Five impenetrable particles of unequal masses

Point particles of masses 1, 1, 4, 1 and 6 keep that order in a hard box of length 1. H = −Σ(1/mᵢ)∂ᵢ², and ψ vanishes at every contact, so this is a billiard in a 5-simplex. Bound its ground energy E, in units of π².

Bounds are rounded outwards (lower ones down, upper ones up). Percentages come from the printed bounds.

Equal masses m are free fermions with E = 55/m, and adding mass lowers E, so 55/6 ≤ E ≤ 55.

Let s₀, …, s₅ be the gaps. Their product φ is positive, and its local energy Hφ/φ, whose minimum is a lower bound (Barta), is 2/(s₀s₁) + 2/(s₁s₂) + 1/(2s₂s₃) + 2/(s₃s₄) + 1/(3s₄s₅). Apply AM–GM with the weights (8, 7, 2, 8, 4)/29. The resulting monomial is least at s = (8, 15, 9, 10, 12, 4)/58, so π²E ≥ 8×29³/(4⁴·7⁷·8²⁶·9⁹·10¹⁰·12¹²·15¹⁵·24⁴)^(1/29), or E ≥ 20.56.

Dropping the kinetic energy of every (k + 1)-th particle turns it into a wall that may stand anywhere. A block between walls costs e/length², and by Hölder the blocks together cost at least (Σ∛e)³. Unequal blocks are triangles and tetrahedra, certified by finite elements. Their e and all cube roots are rounded down.

k | frozen particles | blocks' masses and e | cost
1 | 1, 3, 5 | (1) 1; (1) 1 | (1 + 1)³ ≥ 8.000
1 | 2, 4 | (1) 1; (4) 1/4; (6) 1/6 | (1 + 0.629 + 0.550)³ ≥ 10.34
2 | 1, 4 | (1, 4) 2.812; (6) 1/6 | (1.411 + 0.550)³ ≥ 7.541
2 | 2, 5 | (1) 1; (4, 1) 2.812 | (1 + 1.411)³ ≥ 14.01
2 | 3 | (1, 1) 5; (1, 6) 2.475 | (1.709 + 1.352)³ ≥ 28.68
3 | 1, 5 | (1, 4, 1) 10.34 | (2.178)³ ≥ 10.33
3 | 2 | (1) 1; (4, 1, 6) 5.466 | (1 + 1.761)³ ≥ 21.04
3 | 3 | (1, 1) 5; (1, 6) 2.475 | (1.709 + 1.352)³ ≥ 28.68
3 | 4 | (1, 1, 4) 9.474; (6) 1/6 | (2.115 + 0.550)³ ≥ 18.92

Each particle moves in k of its k + 1 rows, so E ≥ 8.000 + 10.34 ≥ 18.34, E ≥ (7.541 + 14.01 + 28.68)/2 ≥ 25.11 and E ≥ (10.33 + 21.04 + 28.68 + 18.92)/3 ≥ 26.32. From above, try Πsᵃ, with a power a for each gap.

gap | adjacent Σ1/m | a | Σ(1/m)/(2a − 1) | mean s
s₀ | 1 | 3/2 | 1/2 | 4/23.5 = 0.170
s₁ | 1 + 1 = 2 | 7/4 | 4/5 | 4.5/23.5 = 0.191
s₂ | 1 + 1/4 = 5/4 | 3/2 | 5/8 | 4/23.5 = 0.170
s₃ | 1/4 + 1 = 5/4 | 3/2 | 5/8 | 4/23.5 = 0.170
s₄ | 1 + 1/6 = 7/6 | 3/2 | 7/12 | 4/23.5 = 0.170
s₅ | 1/6 | 1 | 1/6 | 3/23.5 = 0.128

With Σ(2a + 1) = 23.5 and the fourth column's sum, Dirichlet's integral gives π²E ≤ 22.5×21.5×(33/10)/4. A polynomial factor improves on it:

degree | terms | E ≤ | excess over 28.68 | time
0 | 1 | 40.44 | 41% | 5 ms
1 | 6 | 38.85 | 35% | 5 ms
2 | 21 | 36.31 | 27% | 7 ms
3 | 56 | 35.47 | 24% | 10 ms

So 28.68 ≤ E ≤ 35.47, where the lower bound is the cost of freezing particle 3, since each row is a bound by itself. The last trial state has the mean gaps (0.166, 0.209, 0.180, 0.176, 0.172, 0.097).